Ranking 4 shapes of H₇⁶⁺

Shape I: Sites 1–7 are fixed in the xy plane at (0,1), (0,3), (1,0), (1,2), (2,3), (3,2) and (5,2), with x in units of 0.7 and y in units of 0.7√3.
Shape II: Sites 1–7 are fixed in the xy plane at (0,2), (2,0), (2,2), (3,1), (4,0), (4,2) and (6,2), with x in units of 0.7 and y in units of 0.7√3.
Shape III: Sites 1–7 are fixed in the xy plane at (0,2), (1,3), (2,0), (2,2), (3,1), (3,3) and (4,4), with x in units of 0.7 and y in units of 0.7√3.
Shape IV: Sites 1–7 are fixed in the xy plane at (0,0), (0,2), (1,1), (3,1), (4,0), (4,2) and (5,1), with x in units of 0.7 and y in units of 0.7√3.
Each site holds a proton. An electron in ℝ³ has H = −½Δ − Σ Zᵢ/rᵢ in atomic units, Zᵢ being the 7 charges and rᵢ its distances to them. How do I, II, III and IV rank by the ground energy E, and by E + U with the nuclear repulsion U?

Bounds are rounded outwards (lower ones down, upper ones up). Differences and the percentage come from the printed bounds.

First, each one's point group, its repulsion, and the upper bound from an atomic orbital exp(−Zᵢrᵢ) on the best site:
I (Cs): U = 8/1.4 + 5/√5.88 + 3/2.8 + 5/√13.72 is in [10.197552, 10.197553]. Site 4 feels the potential 4/1.4 + 1/2.42 + 1/2.8 ≈ 3.63, and gives E ≤ −3.69.
II (C₂v): U = 8/1.4 + 4/√5.88 + 6/2.8 + 2/√13.72 + 1/4.2 is in [10.284759, 10.284760]. Site 4 feels the potential 4/1.4 + 2/2.42 ≈ 3.68, and gives E ≤ −3.74.
III (Cs): U = 8/1.4 + 5/√5.88 + 3/2.8 + 4/√13.72 + 1/√25.48 is in [10.125685, 10.125686]. Site 4 is as in I.
IV (C₂v): U = 8/1.4 + 6/√5.88 + 3/2.8 + 4/√13.72 is in [10.339971, 10.339972]. Site 4 is as in II.

By Lieb's monotonicity theorem, E can't fall if none of the 21 distances shrinks. No matching of equal nuclei does that for any two of I, II, III and IV.

Write E = −k²/2. Relative to −½Δ + k²/2, each k/rᵢ has the eigenvalue 1/n on the nth shell of Sturmians (hydrogen orbitals with exponent k) about its site. Raising these to 1/(N+1) past shell N can only strengthen the attraction, and dropping them only weaken it, so finite matrices enclose E (Birman–Schwinger). The table has these enclosures, and how many of the 6 pairs they order.
N | I | II | III | IV | by E | by E+U | time
2 | [−5.10, −2.59] | [−5.08, −2.57] | [−5.10, −2.58] | [−5.09, −2.59] | 0 | 0 | 70 ms
4 | [−4.20, −3.71] | [−4.20, −3.77] | [−4.20, −3.67] | [−4.19, −3.75] | 0 | 0 | 80 ms
6 | [−4.122, −4.047] | [−4.134, −4.080] | [−4.108, −4.018] | [−4.115, −4.044] | 0 | 5 | 0.2 s
9 | [−4.109, −4.094] | [−4.123, −4.109] | [−4.094, −4.078] | [−4.103, −4.088] | 2 | 6 | 1.4 s

N = 9 leaves open I/II, I/III, I/IV, III/IV in E. The ground state is invariant under its point group, and the same shells give a floor ρ under the second invariant level. So an invariant Gaussian trial function with variance σ² has Temple's E ≥ ⟨H⟩ − σ²/(ρ − ⟨H⟩).
I: 574 functions (28 s) give E ≤ ⟨H⟩ ≤ −4.1036077 and σ² ≤ 6.03×10⁻⁵; with ρ = −3.3, E(I) ≥ −4.1036077 − 6.03×10⁻⁵/0.8036077 ≥ −4.103683.
II: 306 functions (16 s) give E ≤ ⟨H⟩ ≤ −4.1179951 and σ² ≤ 6.38×10⁻⁵; with ρ = −3.39, E(II) ≥ −4.1179951 − 6.38×10⁻⁵/0.7279951 ≥ −4.118083.
III: 574 functions (27 s) give E ≤ ⟨H⟩ ≤ −4.0883864 and σ² ≤ 5.90×10⁻⁵; with ρ = −3.31, E(III) ≥ −4.0883864 − 5.90×10⁻⁵/0.7783864 ≥ −4.088463.
IV: 344 functions (19 s) give E ≤ ⟨H⟩ ≤ −4.097594 and σ² ≤ 6.64×10⁻⁵; with ρ = −3.48, E(IV) ≥ −4.097594 − 6.64×10⁻⁵/0.617594 ≥ −4.09771.

With the best bounds above, the differences in E are I − II in [0.01431, 0.01448], IV − I in [0.00589, 0.00609] and III − IV in [0.00913, 0.00933]. So II < I < IV < III. The widest enclosure is 0.39% of the least difference between II and III, 0.0295321. Despite a smaller U, I binds the electron better than IV and II binds the electron better than IV. The single orbitals wrongly put IV below I. The differences in E + U are I − III in [0.05656, 0.05673], II − I in [0.07273, 0.07290] and IV − II in [0.07549, 0.07571]. So III < I < II < IV.